The three lowest S levels of three bosons on a centre of charge 4, by Lehmann's method

Three identical spinless bosons of unit mass and charge −1 move around a fixed charge Z = 4. In the continuum and in atomic units, H = Σᵢ(pᵢ²/2 − 4/rᵢ) + Σᵢ<ⱼ 1/rᵢⱼ. The sector S has L = 0 and even parity, with multiplets at E₁ ≤ E₂ ≤ …. Enclose E₁, E₂ and E₃.

Bounds and ranges are rounded outwards (lower ends down, upper ends up), with c and η rounded up. Gaps and the last table's ranges come from the printed numbers.

For a large nuclear charge Z, first-order perturbation theory gives:
order as Z → ∞ | configuration | energy | at Z = 4
1 | 1s³ | −(3/2)Z² + 1.8750Z | −16.50
2 | 1s²2s | −(9/8)Z² + 1.0886Z | −13.65
3 | 1s²3s | −(19/18)Z² + 0.8355Z | −13.55
4 | 1s²4s | −(33/32)Z² + 0.7449Z | −13.52

Lehmann's method needs a proved count of the S levels below some ρ. Bazley's inequality 1/r₁₂ ≥ P(P r₁₂ P)⁻¹P gives solvable Hamiltonians below H, where P projects on pairs from a set of hydrogenic and compact Slater-type orbitals. All omitted orbitals of each l are lowered to the first of them (marked ≥) and feel no repulsion, so the lowest state that uses one is infinitely degenerate, and caps every bound.
orbitals | states | cap (core + omitted orbitals) | E₁ ≥ | E₂ ≥ | E₃ ≥ | E₄ ≥
no repulsion | – | – | −24 | −18 | −16.889 | −16.5
1s–4s | 20 | S + ≥5s at −14.426 | −18.370 | −14.761 | −14.426 | −14.426
1s–6s + 2 compact | 91 | S + ≥7s at −13.988 | −17.758 | −14.463 | −14.086 | −13.988
1s–6s + 5 compact | 156 | S + ≥7s at −13.892 | −17.500 | −14.348 | −13.985 | −13.892
1s–6s + 9 compact | 279 | S + ≥7s at −13.865 | −17.415 | −14.305 | −13.953 | −13.865
1s–7s + 14 compact | 665 | S + ≥8s at −13.815 | −17.383 | −14.283 | −13.938 | −13.825
1s–7s, 2p + 25 compact | 1950 | S + ≥8s at −13.804 | −17.356 | −14.260 | −13.924 | −13.814

From above, 500 Gaussians exp(−Σ aᵢⱼ rᵢ·rⱼ), projected on S, give E₁ ≤ −17.2999503, E₂ ≤ −14.233439 and E₃ ≤ −13.899251. E₁ and E₂ are at least 3.0 apart; E₂ and E₃ are at least 0.30 apart; E₃ and E₄ are at least 0.085 apart. So exactly three levels lie below ρ = −13.814.

If (H − x)(H − ρ)/(H + c) is negative on a j-dimensional trial space, with H + c > 0, at least j levels lie between x and ρ. For normalized Ritz vectors ψᵢ with values Uᵢ, the inverse is needed only on Rᵢ = (H − Uᵢ)ψᵢ, and only from above (Goerisch). Split H into kinetic and potential energy, T + V. In this sector H ≥ −17.356, so a dilation gives 0.69T + V ≥ −17.356/0.69. Hence H + c ≥ 0.31(T + 4) for c = 26.4 ≥ 0.31 × 4 + 17.356/0.69. Heat kernels then give a matrix η ≥ ⟨Rᵢ,(T + 4)⁻¹Rⱼ⟩. As (ρ + c)/0.31 ≤ 40.6, level i loses about 40.6ηᵢᵢ/(ρ − Uᵢ) while that is well below the spacings. Otherwise a higher vector's loss can drag down the levels beneath it. The proved bounds solve the whole 3×3 problem, in ball arithmetic.
20 Gaussians (0.8 s):
  U₁ = −17.273, ‖R₁‖² = 54.6, η₁₁ = 0.0258, proved E₁ ≥ −21.06
  U₂ = −14.210, ‖R₂‖² = 44.1, η₂₂ = 0.0239, proved E₂ ≥ −17.57
  U₃ = −13.8758, ‖R₃‖² = 43.5, η₃₃ = 0.0257, proved E₃ ≥ −16.23
60 Gaussians (2.7 s):
  U₁ = −17.2988, ‖R₁‖² = 14.7, η₁₁ = 0.00115, proved E₁ ≥ −17.3123
  U₂ = −14.232, ‖R₂‖² = 13.1, η₂₂ = 0.00113, proved E₂ ≥ −14.370
  U₃ = −13.8982, ‖R₃‖² = 13.2, η₃₃ = 9.15×10⁻⁴, proved E₃ ≥ −14.295
200 Gaussians (15 s):
  U₁ = −17.299929, ‖R₁‖² = 3.23, loss ≈ 40.6 × 2.47×10⁻⁵/3.49 = 2.9×10⁻⁴, proved E₁ ≥ −17.300217
  U₂ = −14.23341, ‖R₂‖² = 2.58, loss ≈ 40.6 × 2.50×10⁻⁵/0.419 = 0.0024, proved E₂ ≥ −14.23584
  U₃ = −13.8992, ‖R₃‖² = 2.43, loss ≈ 40.6 × 2.26×10⁻⁵/0.0852 = 0.011, proved E₃ ≥ −13.9100
500 Gaussians (80 s):
  U₁ = −17.2999503, ‖R₁‖² = 0.620, loss ≈ 40.6 × 1.51×10⁻⁶/3.49 = 1.8×10⁻⁵, proved E₁ ≥ −17.2999679
  U₂ = −14.233439, ‖R₂‖² = 0.532, loss ≈ 40.6 × 1.58×10⁻⁶/0.419 = 1.5×10⁻⁴, proved E₂ ≥ −14.233592
  U₃ = −13.899251, ‖R₃‖² = 0.511, loss ≈ 40.6 × 1.79×10⁻⁶/0.0853 = 8.5×10⁻⁴, proved E₃ ≥ −13.900100

Lower bounds with 500 Gaussians, and gaps relative to binding energies of about 3.64, 0.578 and 0.244:
method | E₁ | E₂ | E₃
comparison Hamiltonian | −17.356 (1.5%) | −14.260 (4.6%) | −13.924 (10%)
Lehmann without the weight 1/(H + c) | −19.91 (72%) | −17.48 (562%) | −15.49 (652%)
one vector, ρ = the next comparison level | −17.2999697 (0.00053%) | −14.233645 (0.036%) | −13.900100 (0.35%)
one vector, ρ = the bound just proved for the level above | −17.2999696 (0.00053%) | −14.233630 (0.033%) | −13.900100 (0.35%)
all three vectors together | −17.2999679 (0.00048%) | −14.233592 (0.026%) | −13.900100 (0.35%)
For E₁, moving ρ from −14.260 to −13.814 by including the higher vectors narrows the gap by a factor of 1.1.

The S continuum starts at the lowest S level of two bosons, which a separate calculation puts in [−13.655569, −13.655565]. The best enclosures follow, with each binding energy also written as 2/ν². The last two columns are the trial states', and uncertified.
i | Eᵢ | Eᵢ − E₁ | binding | ν | ⟨Σrᵢ⟩ | repulsion
1 | [−17.2999679, −17.2999503] | 0 | [3.644381, 3.644403] | [0.7408014, 0.7408037] | 1.39 | 5.904
2 | [−14.233592, −14.233439] | [3.06635, 3.06653] | [0.57787, 0.57803] | [1.86011, 1.86038] | 3.45 | 3.191
3 | [−13.900100, −13.899251] | [3.39985, 3.40072] | [0.24368, 0.24454] | [2.8598, 2.8649] | 7.00 | 2.638